The fourth electron miniband of a nonpolar ZnO/MgZnO superlattice with seven layers in 13.9 nm

At zero in-plane momentum, an electron's envelope u(z) has H = −(d/dz) p (d/dz) + V, with p = (38.1/m) meV nm² for a relative mass m. These model layers repeat without end:

layer | material | d (nm) | V (meV) | m
1 | Mg0.3Zn0.7O | 1.2 | 420 | 0.3
2 | ZnO | 2.5 | 0 | 0.24
3 | Mg0.1Zn0.9O | 1.2 | 140 | 0.26
4 | Mg0.3Zn0.7O | 1 | 420 | 0.3
5 | ZnO | 4 | 0 | 0.24
6 | Mg0.3Zn0.7O | 1 | 420 | 0.3
7 | ZnO | 3 | 0 | 0.24

Enclose miniband 4 for all Bloch vectors, in meV.

All bounds are rounded outwards (lower ones down, upper ones up). Widths, gaps and percentages come from the printed bounds.

A free (Neumann) cut lets u jump, so it can only lower the levels. A hard (Dirichlet) one forces u = 0, and can only raise them. Neither leaves any dependence on the Bloch vector. Cutting all seven interfaces leaves boxes with levels V + p(jπ/d)², from j = 0 if free and j = 1 if hard. Here p ≈ 127.0, 158.75, 146.5, 127.0, 158.75, 127.0, 158.75 and pπ²/d² ≈ 870.4, 250.7, 1004, 1253, 97.92, 1253, 174.1. Rounded outwards, the free levels start 0, 0, 0, 97, 140 and the hard ones 98, 175, 251, 392, 697.

Cutting through the middles of layers 1, 4 and 6 leaves three wells.

between layers | lowest free levels ≥ | lowest hard levels ≤
1 and 4 | 75.7, 255.4 | 92.0, 335.9
4 and 6 | 44.8, 179.2, 401.0 | 63.0, 252.7, 570.4
6 and 1 | 67.1, 262.9 | 96.1, 385.5

Sorted, these put miniband 4 in [179.2, 252.7] and miniband 5 above 255.4, which proves a gap between them.

Each level is certified by a count. A layer's solution with end values u and w gives ⟨H − E⟩ = a(u² + w²) − 2buw, where q = √(|E − V|/p), a = pq cot qd and b = pq/sin qd (hyperbolic if E < V). Adding these forms gives an exact Schur complement, a cyclic matrix in which neighbouring interfaces couple by −b (the last by +b if u is antiperiodic). So the levels below E number Σ ⌊qd/π⌋, over layers with E > V, plus that matrix's negative pivots (Wittrick–Williams).

By Floquet theory the bottom of miniband 4 is the fourth antiperiodic level. At E = 204.5, with p and q unrounded in the later columns:

layer | E − V | q | qd | a | b
1 | −215.5 | 1.3026 | 1.563 | 180.62 | 72.49
2 | 204.5 | 1.1350 | 2.837 | −574.06 | 601.67
3 | 64.5 | 0.6634 | 0.796 | 95.15 | 136.04
4 | −215.5 | 1.3026 | 1.303 | 191.83 | 97.11
5 | 204.5 | 1.1350 | 4.540 | 31.38 | −182.89
6 | −215.5 | 1.3026 | 1.303 | 191.83 | 97.11
7 | 204.5 | 1.1350 | 3.405 | 668.26 | −692.13

From the interface before layer 1, the diagonal is 848.88, −393.44, −478.91, 286.98, 223.21, 223.21, 860.09 and the corner entry −692.13. These rounded entries have pivots 849, −400, 427, 244, 185, 41.9, 2.1, of the same signs as the exact ones, so the count is 2 + 1 = 3 and the bottom is above 204.5.

The top of miniband 4 is the fourth periodic level. At E = 207.5:

layer | E − V | q | qd | a | b
1 | −212.5 | 1.2935 | 1.552 | 179.706 | 72.847
2 | 207.5 | 1.1433 | 2.858 | −623.195 | 649.086
3 | 67.5 | 0.6787 | 0.814 | 93.841 | 136.738
4 | −212.5 | 1.2935 | 1.294 | 191.011 | 97.456
5 | 207.5 | 1.1433 | 4.573 | 25.442 | −183.270
6 | −212.5 | 1.2935 | 1.294 | 191.011 | 97.456
7 | 207.5 | 1.1433 | 3.430 | 612.124 | −638.464

From the interface before layer 1, the diagonal is 791.830, −443.489, −529.354, 284.852, 216.453, 216.453, 803.135 and the corner entry 638.464. These rounded entries have pivots 792, −450, 406, 239, 177, 26.4, −2.5, of the same signs as the exact ones, so the count is 2 + 2 = 4 and the top is below 207.5.

Bisecting on the same count gives the levels for each choice of cut:

cut at | bottom ≥ | top ≤ | excess over the last row's width | time
every interface | 97 | 392 | 1.0×10⁴% | –
every barrier | 179.2 | 252.7 | 2426% | 0.7 s
middle of layer 1 only | 204.48 | 207.55 | 5.5% | 0.1 s on average
middle of layer 2 only | 106 | 248 | 4780% | –
middle of layer 3 only | 201.46 | 209.40 | 173% | –
middle of layer 4 only | 193.2 | 226.1 | 1031% | –
middle of layer 5 only | 89 | 208 | 3989% | –
middle of layer 6 only | 192.1 | 224.9 | 1027% | –
middle of layer 7 only | 91 | 272 | 6120% | –
no cut | 204.55 | 207.46 | – | 0.1 s

The free cut in layer 6 loses about 12 at the bottom. Adding γu² just after it and subtracting γu² just before it changes nothing in the uncut crystal, but makes the bound 200.19 at γ = −64, 204.54 at γ = −130 and 125.68 at γ = −260 meV nm. These γ are chosen from the uncut crystal's edge state, as about half, once and twice its p(du/dz)/u ≈ −128 there.

With no cut, the bottom is also at most 204.56 and the top at least 207.45, so the width lies in [2.89, 2.91]. Miniband 3 ends in [89.63, 89.64], so the gap below lies in [114.91, 114.93]. Miniband 5 starts in [275.65, 275.66], so the gap above lies in [68.19, 68.21].